A sum of squares for a Heisenberg magnet on a graph of seven sites and nine bonds

Site i has spin sᵢ and spin vector Sᵢ (ħ = 1). Enclose the lowest eigenvalue E₀ of
  H = 3S₁·S₂ + 3S₁·S₃ + 3S₂·S₄ + S₂·S₅ + 3S₃·S₄ + 3S₃·S₅ + S₃·S₆ + S₅·S₆ + 3S₅·S₇, with all spins 1/2

Bounds are rounded outwards (lower ones down, upper ones up). Percentages come from the rounded numbers as printed.

The aim is to write the energy as a constant plus squares A†A, whose means cannot be negative. Write [i j] for 4Sᵢ·Sⱼ. For spins ½, [i j]² = 3 − 2[i j] and [i j][j k] + [j k][i j] = 2[i k]. H is unchanged by the site permutation (1 4). Average the ground state over the group that this generates, and write ≃ between operators that then have equal means. Let K = 4H ≃ 6[1 2] + 6[1 3] + [2 5] + 3[3 5] + [3 6] + [5 6] + 3[5 7], and take
  A₁ = 11 + 4[1 3] + 6[2 3] + 4[3 4] + 2[3 5] + [3 6]
    A₁² = 340 + 56[1 3] + 60[2 3] + 56[3 4] + 36[3 5] + 20[3 6] + 48[1 2] + 32[1 4] + 16[1 5] + 8[1 6] + 48[2 4] + 24[2 5] + 12[2 6] + 16[4 5] + 8[4 6] + 4[5 6] ≃ 340 + 112[1 3] + 60[2 3] + 36[3 5] + 20[3 6] + 96[1 2] + 32[1 4] + 32[1 5] + 16[1 6] + 24[2 5] + 12[2 6] + 4[5 6]
  A₂ = 3[1 4] + [2 4] − 2[4 5] − [4 7]
    A₂² = 45 − 18[1 4] + 6[1 2] − 12[1 5] − 6[1 7] − 2[2 4] − 4[2 5] − 2[2 7] − 8[4 5] + 4[5 7] − 2[4 7] ≃ 45 − 18[1 4] + 4[1 2] − 20[1 5] − 8[1 7] − 4[2 5] − 2[2 7] + 4[5 7]
  A₃ = 10 + [3 5] + [5 6] + 4[5 7]
    A₃² = 154 + 18[3 5] + 18[5 6] + 48[5 7] + 2[3 6] + 8[3 7] + 8[6 7]
  A₄ = 2[1 6] + 2[2 6] + [3 6] + 2[4 6] + [5 6] + 2[6 7]
    A₄² = 54 − 8[1 6] + 8[1 2] + 4[1 3] + 8[1 4] + 4[1 5] + 8[1 7] − 8[2 6] + 4[2 3] + 8[2 4] + 4[2 5] + 8[2 7] − 2[3 6] + 4[3 4] + 2[3 5] + 4[3 7] − 8[4 6] + 4[4 5] + 8[4 7] − 2[5 6] + 4[5 7] − 8[6 7] ≃ 54 − 16[1 6] + 16[1 2] + 8[1 3] + 8[1 4] + 8[1 5] + 16[1 7] − 8[2 6] + 4[2 3] + 4[2 5] + 8[2 7] − 2[3 6] + 2[3 5] + 4[3 7] − 2[5 6] + 4[5 7] − 8[6 7]
Let W = A₁² + 2A₂² + A₃² + A₄², and compare it with the energy term by term:
operator | coefficient in W | in 20K
[1 2] | 96 + 2·4 + 16 = 120 | 120
[1 3] | 112 + 8 = 120 | 120
[2 5] | 24 + 2·(−4) + 4 = 20 | 20
[3 5] | 36 + 18 + 2 = 56 | 60
[3 6] | 20 + 2 − 2 = 20 | 20
[5 6] | 4 + 18 − 2 = 20 | 20
[5 7] | 2·4 + 48 + 4 = 60 | 60
[2 3] | 60 + 4 = 64 | 0
[1 4] | 32 + 2·(−18) + 8 = 4 | 0
[1 5] | 32 + 2·(−20) + 8 = 0 | 0
[1 6] | 16 − 16 = 0 | 0
[2 6] | 12 − 8 = 4 | 0
[1 7] | 2·(−8) + 16 = 0 | 0
[2 7] | 2·(−2) + 8 = 4 | 0
[3 7] | 8 + 4 = 12 | 0
[6 7] | 8 − 8 = 0 | 0
1 | 340 + 2·45 + 154 + 54 = 638 | 0
So 20K ≃ W − 638 + 4[3 5] − 64[2 3] − 4[1 4] − 4[2 6] − 4[2 7] − 12[3 7]. As ⟨W⟩ ≥ 0 and each bracket is −3 or 1, 4E₀ ≥ (−638 − 12 − 64 − 4 − 4 − 4 − 12)/20 = −369/10 = −36.9.

For an upper bound, take 3a + 4b + 2c − d, where a = (1,2)(3,4)(5,7), b = (1,3)(2,4)(5,7), c = (1,2)(3,5)(4,7), d = (1,7)(2,5)(3,4) are products of singlets (↑↓ − ↓↑)/√2, with the free spin up. Between two of them, Sᵢ·Sⱼ is −3/4 or 3/4 times the overlap if their bonds link i to j in an odd or even number of steps, and otherwise 0. So
  ⟨a|H|a⟩ = (3/4)(−3 − 3 − 3) = −27/4
  ⟨a|b⟩ = 1/2, ⟨a|H|b⟩ = (3/8)(−3 − 3 − 3 − 3 − 3) = −45/8
  ⟨a|c⟩ = 1/2, ⟨a|H|c⟩ = (3/8)(−3 − 3 − 3 − 3) = −9/2
  ⟨a|d⟩ = −1/2, ⟨a|H|d⟩ = (−3/8)(−3 − 1 − 3 − 3) = 15/4
  ⟨b|H|b⟩ = (3/4)(−3 − 3 − 3) = −27/4
  ⟨b|c⟩ = 1/4, ⟨b|H|c⟩ = (3/16)(−3 − 3 − 3 − 1 − 3 − 3 − 3) = −57/16
  ⟨b|d⟩ = −1/4, ⟨b|H|d⟩ = (−3/16)(−3 − 3 − 3 − 1 − 3 − 3 − 3) = 57/16
  ⟨c|H|c⟩ = (3/4)(−3 − 3) = −9/2
  ⟨c|d⟩ = −1/4, ⟨c|H|d⟩ = (−3/16)(−3 − 3 − 3 − 1 − 3 − 3 − 3) = 57/16
  ⟨d|H|d⟩ = (3/4)(−1 − 3) = −3
and ⟨H⟩ = [9·(−27/4) + 24·(−45/8) + 12·(−9/2) − 6·(15/4) + 16·(−27/4) + 16·(−57/16) − 8·(57/16) + 4·(−9/2) − 4·(57/16) − 3]/[9 + 24·(1/2) + 12·(1/2) − 6·(−1/2) + 16 + 16·(1/4) − 8·(−1/4) + 4 − 4·(−1/4) + 1] = −501/58 ≤ −8.6379.

Hence −9.225 ≤ E₀ ≤ −8.6379, a gap of 6.8% of the trial energy's depth below the spectrum's mean (at 0). Numerically (uncertified) E₀ ≈ −8.7304, so the lower bound has 84% of the slack.